What the relaxed density matrices get wrong

Example 1: sulfur dioxide, in 6-31G

Sulfur dioxide (O₂S, SMILES O=S=O, with its heavy atoms numbered from the left). Its nuclei are fixed at these points, in Å:
O1 0 −1.219 0.378
S 0 0 −0.378
O3 0 1.219 0.378
We keep 18 electrons in 24 localized RHF/6-31G orbitals, and freeze 14 core electrons. Filled in Hartree–Fock: 1 = sp(O1), 2 = p(O1), 3 = σ(O1–S), 4 = πx(O1–S), 5 = sp(S), 6 = σ(S–O3), 7 = πx(S–O3), 8 = sp(O3), 9 = p(O3). Empty: 10 = σ*(O1–S), 11 = πx*(O1–S–O3), 12 = σ*(S–O3). Outer (empty, and beyond the valence shells): 13–16 = s, px, py, pz on O1; 17–20 = s, px, py, pz on S; 21–24 = s, px, py, pz on O3.

H is the Hamiltonian in these orbitals, defined by its integrals rounded to doubles, and E₀ is its lowest singlet energy, in this finite basis and not the continuum. Energies are in millihartree, measured from the Hartree–Fock energy, rounded to −546.90643 hartree. Hartree–Fock means the solution that our iterations reach, which need not be the lowest. Bounds are proved, rounding errors included, and other numbers are only computed. The bounds are rounded outwards, and the windows between them come from the printed numbers. A solve can stop short of its optimum, usually by under 0.1 millihartree, so two solves of the same program can differ slightly.

A lower bound L comes from a semidefinite program that writes H − L as a sum of squares, plus terms that vanish at this electron number and spin. The P, Q and G conditions supply the squares O†O in which O is a sum of terms a_p a_q (P), of terms a†_p a†_q (Q), or of terms a†_p a_q and a constant (G). The T2′ condition supplies (C + u)†(C + u) + (C + v)(C + v)†, whose three-body parts cancel. Here C is a sum of cubic terms a†_p a_q a_r, and u and v are sums of single annihilators. The T1 condition supplies C†C + CC† with C a sum of terms a_p a_q a_r. For a singlet, T1 and T2′ each split by the spin of C, into a doublet and a quartet part. The quartet part of T2′ has no u or v, so it is plain T2. The dual program minimizes the energy over one- and two-electron density matrices that give the vanishing terms a zero mean and no allowed square a negative one. No real state need have these relaxed density matrices. A square's mean is a quadratic form in its coefficients, so each condition says that this form's matrix has no negative eigenvalue. To write it, we normal-order the terms with respect to Hartree–Fock, and count distinct products of spin-orbital operators as orthonormal.

An upper bound comes from a trial state, for which we try two or more choices of orbitals and starting point, suggested by a rough solve with the whole T2′ doublet, and keep the most promising. Apart from the bound, we compute the state's second-order perturbation correction, from a random sample of its terms if there are too many to sum. After the rough solve, each solve starts near the trial state's density matrices or from an earlier solution, so a relaxed value that hardly affects the lower bound can stay too close to the trial state's.

A selected-CI trial state of about 2 million determinants in natural orbitals gives E₀ ≤ −356.5, and second-order perturbation theory would lower its energy by 2.9. In the tables of lower bounds, each row adds its own conditions to P, Q and G. T2′ there means its doublet part. Some rows restrict the index triples pqr of C, but not u and v. Occupied means filled in Hartree–Fock, and outer orbitals are the empty ones beyond the valence shells. Before the bound comes the lowest eigenvalue of the added matrix at the relaxed density matrices of P, Q and G, in thousandths. A negative eigenvalue is a violation, and any above −0.05 is shown as 0.
conditions | T2′ triples | lowest eigenvalue | E₀ ≥ | window
(a) P, Q and G alone | 0 | – | −447.4 | 90.9
(b) T2 quartet | – | −10.7 | −418.9 | 62.4
(c) T2′ with p empty and q and r occupied, or the reverse | 3240 | −19.2 | −419.9 | 63.4
(d) T2′ in full | 13824 | −33.9 | −362.8 | 6.3

To see how each relaxation gets below the truth, we compare its density matrices with the trial state's, which are themselves only approximate. Write H as its Hartree–Fock energy plus the Fock operator and the repulsion, both normal-ordered with respect to Hartree–Fock. The class (pq|rs) holds the repulsion's terms that move one electron from q to p and another from s to r, and their adjoints, where f is a filled spin orbital and e an empty one. These are their means.
part of H | trial state | (a) | (b) | (c) | (d)
Fock operator | 385.6 | 546.7 | 523.0 | 549.8 | 412.6
(fe|fe), double excitations | −681.4 | −861.2 | −805.7 | −781.0 | −698.0
(fe|ef), exchange between a hole and a particle | 193.1 | 257.9 | 237.4 | 273.4 | 199.9
(ff|ee), attraction between a hole and a particle | −423.5 | −989.3 | −864.8 | −924.9 | −461.5
(ff|ff), scattering of two holes | 122.7 | 362.0 | 297.8 | 336.3 | 133.6
(ee|ee), scattering of two particles | 108.2 | 334.1 | 279.3 | 306.7 | 119.5
(ff|fe), a hole making a particle–hole pair | −42.3 | −62.5 | −55.5 | −111.5 | −46.7
(ee|fe), a particle making a particle–hole pair | −19.0 | −35.0 | −30.8 | −68.7 | −22.1
total, before rounding | −356.5 | −447.3 | −419.3 | −419.8 | −362.7
A total can fall slightly below its proved lower bound, as the relaxed density matrices aren't fully converged.

The Fock operator charges for moving electrons. These are the changes in occupation from Hartree–Fock, in thousandths, for some of the orbitals.
orbital | trial state | (a) | (b) | (c) | (d)
1 sp(O1) | −19 | −28 | −28 | −29 | −21
2 p(O1) | −38 | −65 | −61 | −67 | −41
3 σ(O1–S) | −28 | −36 | −34 | −36 | −30
4 πx(O1–S) | −83 | −106 | −106 | −117 | −88
5 sp(S) | −25 | −48 | −43 | −50 | −28
6 σ(S–O3) | −28 | −36 | −34 | −36 | −30
7 πx(S–O3) | −83 | −106 | −106 | −117 | −88
10 σ*(O1–S) | 53 | 69 | 71 | 75 | 57
11 πx*(O1–S–O3) | 148 | 213 | 211 | 253 | 160
12 σ*(S–O3) | 53 | 69 | 71 | 75 | 57
13 outer s(O1) | 8 | 12 | 11 | 11 | 9
14 outer px(O1) | 10 | 14 | 14 | 14 | 11
17 outer s(S) | 10 | 23 | 19 | 18 | 11
18 outer px(S) | 4 | 11 | 9 | 8 | 5

Next we sort the amplitudes ⟨a†_a↑ a†_b↓ a_j↓ a_i↑⟩ of the double excitations by their size in the trial state. The entries are the sums of their squares, in thousandths.
size (leaving out those under 0.0003) | number | trial state | (a) | (b) | (c) | (d)
over 0.03 | 17 | 55.4 | 81.4 | 73.9 | 83.7 | 56.6
0.01 to 0.03 | 152 | 38.7 | 68.1 | 57.6 | 55.4 | 40.9
0.003 to 0.01 | 774 | 22.3 | 61.3 | 43.8 | 37.3 | 24.0
0.001 to 0.003 | 1640 | 5.46 | 31.4 | 17.5 | 11.4 | 6.12
0.0003 to 0.001 | 2946 | 1.09 | 13.0 | 5.86 | 2.81 | 1.24

Last, in each class, some of the single means that P, Q and G get most wrong. Each is of a†_p↑ a†_r↓ a_s↓ a_q↑, normal-ordered and in thousandths, and comes after its coefficient (pq|rs) in H.

Double excitations:
p,q,r,s | (pq|rs) | trial state | (a) | (b) | (c) | (d)
5,10,5,10: sp(S), σ*(O1–S), sp(S), σ*(O1–S) | 44 | −25.3 | −47.4 | −38.3 | −38.5 | −26.6
7,17,4,17: πx(S–O3), outer s(S), πx(O1–S), outer s(S) | 7 | −4.3 | −18.1 | −13.3 | −9.5 | −5.0
7,12,6,11: πx(S–O3), σ*(S–O3), σ(S–O3), πx*(O1–S–O3) | −18 | 14.2 | 27.4 | 22.9 | 19.1 | 14.7
7,11,7,11: πx(S–O3), πx*(O1–S–O3), πx(S–O3), πx*(O1–S–O3) | 125 | −117.7 | −138.8 | −135.1 | −147.2 | −118.5
8,11,8,11: sp(O3), πx*(O1–S–O3), sp(O3), πx*(O1–S–O3) | 40 | −16.1 | −32.0 | −28.1 | −24.8 | −16.8
8,21,8,12: sp(O3), outer s(O3), sp(O3), σ*(S–O3) | −13 | 5.6 | 20.5 | 12.9 | 10.4 | 5.8
10,9,11,7: σ*(O1–S), p(O3), πx*(O1–S–O3), πx(S–O3) | 55 | −35.8 | −53.7 | −46.3 | −48.8 | −36.6
11,5,11,5: πx*(O1–S–O3), sp(S), πx*(O1–S–O3), sp(S) | 52 | −36.5 | −52.6 | −47.5 | −54.6 | −38.2
12,5,12,5: σ*(S–O3), sp(S), σ*(S–O3), sp(S) | 44 | −25.4 | −47.4 | −38.3 | −38.5 | −26.6

Exchange between a hole and a particle:
p,q,r,s | (pq|rs) | trial state | (a) | (b) | (c) | (d)
7,11,12,8: πx(S–O3), πx*(O1–S–O3), σ*(S–O3), sp(O3) | 17 | 4.0 | 7.8 | 5.8 | 8.2 | 4.1
7,12,12,7: πx(S–O3), σ*(S–O3), σ*(S–O3), πx(S–O3) | 24 | −1.1 | −4.2 | −1.5 | −4.1 | −1.2
10,9,7,11: σ*(O1–S), p(O3), πx(S–O3), πx*(O1–S–O3) | 55 | 11.5 | 17.4 | 13.9 | 19.8 | 11.8
11,9,9,11: πx*(O1–S–O3), p(O3), p(O3), πx*(O1–S–O3) | 11 | −0.9 | −3.9 | −1.0 | −2.5 | −0.6

Attraction between a hole and a particle:
p,q,r,s | (pq|rs) | trial state | (a) | (b) | (c) | (d)
5,5,10,10: sp(S), sp(S), σ*(O1–S), σ*(O1–S) | 404 | −1.9 | −11.0 | −8.3 | −9.5 | −2.4
5,5,11,11: sp(S), sp(S), πx*(O1–S–O3), πx*(O1–S–O3) | 395 | −4.1 | −14.0 | −13.0 | −13.3 | −5.6
9,9,11,11: p(O3), p(O3), πx*(O1–S–O3), πx*(O1–S–O3) | 394 | −4.5 | −12.0 | −12.0 | −11.0 | −4.7
11,11,7,7: πx*(O1–S–O3), πx*(O1–S–O3), πx(S–O3), πx(S–O3) | 415 | −22.6 | −36.1 | −35.5 | −39.1 | −24.4

Scattering of two holes:
p,q,r,s | (pq|rs) | trial state | (a) | (b) | (c) | (d)
5,5,5,5: sp(S), sp(S), sp(S), sp(S) | 618 | 5.4 | 16.4 | 12.0 | 14.0 | 6.0
7,7,7,7: πx(S–O3), πx(S–O3), πx(S–O3), πx(S–O3) | 575 | 19.7 | 30.0 | 27.1 | 33.7 | 20.5
9,9,4,4: p(O3), p(O3), πx(O1–S), πx(O1–S) | 247 | 1.6 | 10.4 | 7.8 | 7.4 | 2.0

Scattering of two particles:
p,q,r,s | (pq|rs) | trial state | (a) | (b) | (c) | (d)
10,10,12,12: σ*(O1–S), σ*(O1–S), σ*(S–O3), σ*(S–O3) | 392 | 3.2 | 11.3 | 8.9 | 10.1 | 3.5
10,10,17,17: σ*(O1–S), σ*(O1–S), outer s(S), outer s(S) | 313 | 0.5 | 5.0 | 3.4 | 3.1 | 0.6
11,11,10,10: πx*(O1–S–O3), πx*(O1–S–O3), σ*(O1–S), σ*(O1–S) | 418 | 8.0 | 15.7 | 15.7 | 15.4 | 8.7
11,11,11,11: πx*(O1–S–O3), πx*(O1–S–O3), πx*(O1–S–O3), πx*(O1–S–O3) | 431 | 44.6 | 65.0 | 71.2 | 70.1 | 47.6

A hole making a particle–hole pair:
p,q,r,s | (pq|rs) | trial state | (a) | (b) | (c) | (d)
4,4,11,4: πx(O1–S), πx(O1–S), πx*(O1–S–O3), πx(O1–S) | 134 | −7.6 | −11.5 | −11.1 | −13.4 | −8.6
7,7,7,11: πx(S–O3), πx(S–O3), πx(S–O3), πx*(O1–S–O3) | 134 | −7.6 | −11.5 | −11.1 | −13.4 | −8.6
7,11,9,9: πx(S–O3), πx*(O1–S–O3), p(O3), p(O3) | 170 | −2.2 | −5.2 | −4.8 | −7.0 | −2.7

A particle making a particle–hole pair:
p,q,r,s | (pq|rs) | trial state | (a) | (b) | (c) | (d)
2,12,11,14: p(O1), σ*(S–O3), πx*(O1–S–O3), outer px(O1) | 33 | −0.3 | −2.9 | −2.3 | −4.8 | −0.4
4,11,11,14: πx(O1–S), πx*(O1–S–O3), πx*(O1–S–O3), outer px(O1) | −70 | 0.3 | 2.9 | 1.9 | 5.3 | 0.5
4,17,11,17: πx(O1–S), outer s(S), πx*(O1–S–O3), outer s(S) | −8 | 0.7 | 3.5 | 2.7 | 4.2 | 1.0
5,17,11,18: sp(S), outer s(S), πx*(O1–S–O3), outer px(S) | −25 | 1.5 | 5.0 | 3.9 | 6.8 | 1.8

With P, Q and G alone, 22 of the 31 errors here that have a nonzero coefficient lower the energy. Over whole classes, that relaxation's errors are 161.1 in the Fock operator, −179.8 in the double excitations, 64.8 in the exchange, −565.8 + 239.3 + 225.9 = −100.6 in the attraction and scattering together, and −20.2 − 16.0 = −36.2 in the last two classes.

Example 2: hydrogen thioperoxide with its H3–O–S–H4 dihedral at 60°, in 6-31G*

The definitions and methods carry over from above, with every symbol now referring to this example.

Hydrogen thioperoxide (H₂OS, SMILES OS), turned about its O–S bond so that the dihedral H3–O–S–H4 is 60° (from 103°). Its nuclei are fixed at these points, in Å:
O −0.094 0.137 −1.069
S −0.062 −0.1 0.574
H3 0.734 −0.169 −1.457
H4 1.011 0.672 0.833
We keep 14 electrons in 30 localized RHF/6-31G* orbitals, and freeze 12 core electrons. Filled in Hartree–Fock: 1 = sp(O), 2 = p(O), 3 = σ(O–S), 4 = σ(O–H3), 5 = sp(S), 6 = p(S), 7 = σ(S–H4). Empty: 8 = σ*(O–S), 9 = σ*(O–H3), 10 = σ*(S–H4). Outer (empty, and beyond the valence shells): 11–19 = s, px, py, pz, dxy, dyz, dz², dxz, dx²−y² on O; 20–28 = s, px, py, pz, dxy, dyz, dz², dxz, dx²−y² on S; 29 = s on H3; 30 = s on H4.

Energies are in millihartree, measured from the Hartree–Fock energy, rounded to −473.48353 hartree.

A selected-CI trial state of about 1.9 million determinants in localized orbitals gives E₀ ≤ −324.1, and second-order perturbation theory would lower its energy by 4.8.
conditions | T2′ triples | lowest eigenvalue | E₀ ≥ | window
(a) P, Q and G alone | 0 | – | −427.4 | 103.3
(b) T1 | – | −9.2 | −412.6 | 88.5
(c) T2 quartet | – | −9.0 | −394.7 | 70.6
(d) T2′ with at least two indices occupied | 3724 | −18.7 | −377.6 | 53.5
(e) T2′ with q or r occupied | 11130 | −20.3 | −345.1 | 21.0
(f) T2′ in full | 27000 | −35.6 | −331.7 | 7.6

part of H | trial state | (a) | (b) | (c) | (d) | (e) | (f)
Fock operator | 360.5 | 536.3 | 521.2 | 506.1 | 503.0 | 427.3 | 389.5
(fe|fe), double excitations | −624.3 | −833.8 | −805.1 | −770.2 | −728.3 | −673.2 | −647.4
(fe|ef), exchange between a hole and a particle | 102.8 | 158.2 | 150.1 | 141.9 | 144.8 | 118.2 | 109.4
(ff|ee), attraction between a hole and a particle | −315.6 | −915.3 | −863.6 | −806.0 | −636.8 | −485.2 | −355.3
(ff|ff), scattering of two holes | 83.4 | 329.2 | 319.3 | 282.7 | 199.7 | 144.4 | 95.6
(ee|ee), scattering of two particles | 85.5 | 341.5 | 308.9 | 288.9 | 210.1 | 147.7 | 97.9
(ff|fe), a hole making a particle–hole pair | −6.7 | −24.8 | −29.6 | −21.5 | −24.1 | −12.0 | −9.1
(ee|fe), a particle making a particle–hole pair | −9.7 | −18.6 | −13.8 | −16.6 | −46.0 | −12.5 | −12.3
total, before rounding | −324.2 | −427.4 | −412.6 | −394.8 | −377.5 | −345.2 | −331.7
A total can fall slightly below its proved lower bound, as the relaxed density matrices aren't fully converged.

These are the changes in occupation from Hartree–Fock, in thousandths, for some of the orbitals.
orbital | trial state | (a) | (b) | (c) | (d) | (e) | (f)
1 sp(O) | −26 | −42 | −42 | −40 | −38 | −31 | −29
2 p(O) | −31 | −61 | −57 | −56 | −62 | −46 | −34
3 σ(O–S) | −47 | −57 | −58 | −57 | −55 | −49 | −50
4 σ(O–H3) | −31 | −39 | −39 | −39 | −35 | −33 | −32
5 sp(S) | −39 | −56 | −56 | −54 | −51 | −44 | −43
6 p(S) | −40 | −91 | −89 | −81 | −104 | −71 | −45
7 σ(S–H4) | −35 | −49 | −48 | −49 | −44 | −40 | −39
8 σ*(O–S) | 51 | 92 | 92 | 87 | 96 | 70 | 56
9 σ*(O–H3) | 25 | 39 | 39 | 39 | 37 | 31 | 27
10 σ*(S–H4) | 36 | 57 | 55 | 55 | 57 | 47 | 39
11 outer s(O) | 6.1 | 8.7 | 8.5 | 8.1 | 8.2 | 7.0 | 6.6
12 outer px(O) | 10 | 13 | 12 | 12 | 12 | 11 | 10
15 outer dxy(O) | 4.7 | 7.0 | 6.5 | 6.5 | 6.2 | 5.3 | 5.0
20 outer s(S) | 6 | 11 | 11 | 10 | 11 | 8 | 7
21 outer px(S) | 7 | 11 | 11 | 11 | 11 | 9 | 8
24 outer dxy(S) | 10 | 15 | 14 | 14 | 14 | 12 | 11
29 outer s(H3) | 1.8 | 3.8 | 4.2 | 3.6 | 3.5 | 2.5 | 2.1

Next we sort the amplitudes ⟨a†_a↑ a†_b↓ a_j↓ a_i↑⟩ of the double excitations by their size in the trial state.
size (leaving out those under 0.0003) | number | trial state | (a) | (b) | (c) | (d) | (e) | (f)
over 0.03 | 9 | 27.1 | 41.3 | 35.7 | 36.4 | 39.1 | 30.9 | 28.1
0.01 to 0.03 | 160 | 37.1 | 74.3 | 66.9 | 58.4 | 52.5 | 44.3 | 39.4
0.003 to 0.01 | 837 | 23.8 | 58.3 | 51.2 | 44.6 | 36.9 | 29.9 | 26.2
0.001 to 0.003 | 2527 | 7.68 | 30.4 | 24.3 | 20.4 | 13.9 | 10.9 | 9.22
0.0003 to 0.001 | 5702 | 1.93 | 14.8 | 11.0 | 8.72 | 4.15 | 3.15 | 2.60

Last, in each class, some of the single means that P, Q and G get most wrong.

Double excitations:
p,q,r,s | (pq|rs) | trial state | (a) | (b) | (c) | (d) | (e) | (f)
3,8,3,8: σ(O–S), σ*(O–S), σ(O–S), σ*(O–S) | 146 | −80.6 | −99.1 | −90.3 | −93.3 | −97.4 | −85.8 | −81.7
5,24,5,24: sp(S), outer dxy(S), sp(S), outer dxy(S) | 61 | −19.9 | −41.5 | −37.7 | −30.6 | −26.0 | −21.9 | −20.3
5,25,5,25: sp(S), outer dyz(S), sp(S), outer dyz(S) | 55 | −18.1 | −36.9 | −34.5 | −27.8 | −23.2 | −19.8 | −18.6
5,28,5,28: sp(S), outer dx²−y²(S), sp(S), outer dx²−y²(S) | 62 | −20.7 | −44.3 | −40.7 | −32.4 | −27.2 | −23.1 | −21.1
7,10,7,10: σ(S–H4), σ*(S–H4), σ(S–H4), σ*(S–H4) | 133 | −87.3 | −110.5 | −100.0 | −100.0 | −100.7 | −93.8 | −88.6

Exchange between a hole and a particle:
p,q,r,s | (pq|rs) | trial state | (a) | (b) | (c) | (d) | (e) | (f)
2,10,8,3: p(O), σ*(S–H4), σ*(O–S), σ(O–S) | −23 | −2.1 | −5.2 | −4.1 | −3.6 | −3.8 | −2.7 | −2.3
6,9,9,6: p(S), σ*(O–H3), σ*(O–H3), p(S) | 1 | 0.0 | 3.8 | 3.7 | 2.4 | 0.9 | 0.4 | 0.0

Attraction between a hole and a particle:
p,q,r,s | (pq|rs) | trial state | (a) | (b) | (c) | (d) | (e) | (f)
3,3,8,8: σ(O–S), σ(O–S), σ*(O–S), σ*(O–S) | 565 | −9.6 | −18.9 | −17.8 | −19.3 | −15.6 | −12.8 | −10.6
6,6,8,8: p(S), p(S), σ*(O–S), σ*(O–S) | 393 | −3.3 | −15.7 | −16.3 | −17.0 | −13.5 | −9.3 | −4.2

Scattering of two holes:
p,q,r,s | (pq|rs) | trial state | (a) | (b) | (c) | (d) | (e) | (f)
2,2,6,6: p(O), p(O), p(S), p(S) | 277 | 0.4 | 17.0 | 10.3 | 14.7 | 16.3 | 7.0 | 0.7
5,5,5,5: sp(S), sp(S), sp(S), sp(S) | 580 | 10.3 | 22.5 | 21.6 | 17.8 | 17.9 | 13.1 | 11.1
5,5,6,6: sp(S), sp(S), p(S), p(S) | 465 | 3.9 | 13.6 | 13.4 | 11.7 | 8.7 | 7.4 | 4.6
7,7,7,7: σ(S–H4), σ(S–H4), σ(S–H4), σ(S–H4) | 637 | 11.0 | 20.4 | 19.1 | 16.2 | 15.8 | 12.8 | 11.5

Scattering of two particles:
p,q,r,s | (pq|rs) | trial state | (a) | (b) | (c) | (d) | (e) | (f)
8,8,8,8: σ*(O–S), σ*(O–S), σ*(O–S), σ*(O–S) | 506 | 12.6 | 23.9 | 27.3 | 25.2 | 24.6 | 20.9 | 14.1
8,8,9,9: σ*(O–S), σ*(O–S), σ*(O–H3), σ*(O–H3) | 379 | 1.3 | 8.2 | 9.7 | 7.0 | 5.1 | 3.7 | 1.6
8,8,10,10: σ*(O–S), σ*(O–S), σ*(S–H4), σ*(S–H4) | 359 | 1.5 | 8.4 | 10.9 | 9.8 | 6.4 | 4.1 | 2.0
10,10,10,10: σ*(S–H4), σ*(S–H4), σ*(S–H4), σ*(S–H4) | 521 | 11.1 | 20.3 | 18.4 | 16.5 | 16.9 | 13.5 | 11.7

A hole making a particle–hole pair:
p,q,r,s | (pq|rs) | trial state | (a) | (b) | (c) | (d) | (e) | (f)
3,6,6,8: σ(O–S), p(S), p(S), σ*(O–S) | −15 | −0.1 | 3.0 | 0.4 | 1.3 | 3.4 | 0.8 | 0.0
6,10,7,6: p(S), σ*(S–H4), σ(S–H4), p(S) | 21 | 0.0 | −3.4 | −1.7 | −1.1 | −2.9 | −0.6 | 0.0

A particle making a particle–hole pair:
p,q,r,s | (pq|rs) | trial state | (a) | (b) | (c) | (d) | (e) | (f)
5,24,8,24: sp(S), outer dxy(S), σ*(O–S), outer dxy(S) | −13 | 0.1 | 1.4 | 1.2 | 0.9 | 1.9 | 0.2 | 0.2
5,28,8,28: sp(S), outer dx²−y²(S), σ*(O–S), outer dx²−y²(S) | −14 | 0.1 | 1.5 | 1.3 | 0.9 | 2.1 | 0.2 | 0.2

With P, Q and G alone, 11 of the 21 errors here that have a nonzero coefficient lower the energy. Over whole classes, that relaxation's errors are 175.8 in the Fock operator, −209.5 in the double excitations, 55.4 in the exchange, −599.7 + 245.8 + 256.0 = −97.9 in the attraction and scattering together, and −18.1 − 8.9 = −27.0 in the last two classes.